The saturation field of the spin-1 Heisenberg distorted diamond chain

Each cell n ∈ ℤ has spins aₙ, bₙ and cₙ of length 1 (ħ = 1), and

H = H₀ − h Sᶻ_total, with H₀ = Σₙ [aₙ·bₙ + cₙ·aₙ₊₁ + 0.5 bₙ·cₙ + 0.25 (aₙ·cₙ + bₙ·aₙ₊₁)].

Bracket h_sat, the least h at which the polarized state is a ground state.

Upper bounds are rounded up, after adding a tiny safety margin.

The polarized state has ⟨H₀⟩ = 2 × 1 + 0.5 × 1 + 2 × 0.25 × 1 = 3 per cell. A magnon (one spin lowered by a step) of momentum k costs an eigenvalue of h + T, where the Hermitian matrix T has

T_aa = −2.5, T_bb = −1.75, T_cc = −1.75, T_ab = 1 + 0.25 e^(−ik), T_ac = 0.25 + e^(−ik), T_bc = 0.5.

With u = cos k, det(h + T) = h³ − 6h² − uh + 9.4375h + 2.8125u − 2.8125. This is h(h − 2.25)(h − 3.75) at k = 0 and (h − 1.25)(h² − 4.75h + 4.5) at k = π. Over all k, the largest root in h occurs at k = 0. Below it a magnon lowers the energy, so h_sat ≥ h₁ = 3.75, where det(h + T) = −0.9375(u − 1).

For each spin let ν = s − Sᶻ and β = S⁺/√(2s). Then, summing the quadratic form over sites, H = const + β†(h + T)β + V, with

V = Σₙ [ν(aₙ)ν(bₙ) + ν(cₙ)ν(aₙ₊₁) + 0.5 ν(bₙ)ν(cₙ) + 0.25 [ν(aₙ)ν(cₙ) + ν(bₙ)ν(aₙ₊₁)] + (h − 2.5) ν(aₙ)(ν(aₙ) − 1)/2 + (h − 1.75) ν(bₙ)(ν(bₙ) − 1)/2 + (h − 1.75) ν(cₙ)(ν(cₙ) − 1)/2].

At h = 3.75, with |A|² = A†A, β†(h + T)β = Σₙ [(1/64) |4a⁺ₙ + 8b⁺ₙ + 2c⁺ₙ + a⁺ₙ₊₁|² + (15/64) |2c⁺ₙ + a⁺ₙ₊₁|² + (1/16) |a⁺ₙ − a⁺ₙ₊₁|²]. Every part is nonnegative at h₁, so h_sat = h₁ exactly.

For comparison, H is the sum of the translates of

K = a₁·b₁ + c₁·a₂ + (1/2) b₁·c₁ + (1/4) (a₁·c₁ + b₁·a₂) − h[(1/2) (aᶻ₁ + aᶻ₂) + bᶻ₁ + cᶻ₁],

whose polarized state lies below all its states with 1, 2, 3 and 4 magnons beyond h ≈ 3.75000, 3.534, 3.176 and 2.897 respectively (no larger number needs more than the highest of these), so h_sat ≤ 3.75001.

With coupling g on aₙ·cₙ + bₙ·aₙ₊₁, the cluster c₁…b₃ confirms each h₁ as h_sat to 0.00001:

g | h₁ | reached at
−0.25 | (13 + √201)/8 ≈ 3.3972 | k = π
0.125 | (35 + √393)/16 ≈ 3.4265 | k = π
0.375 | 4.125 | k = 0
0.5 | 4.5 | k = 0
0.75 | 5.25 | k = 0
1 | 6 | k = 0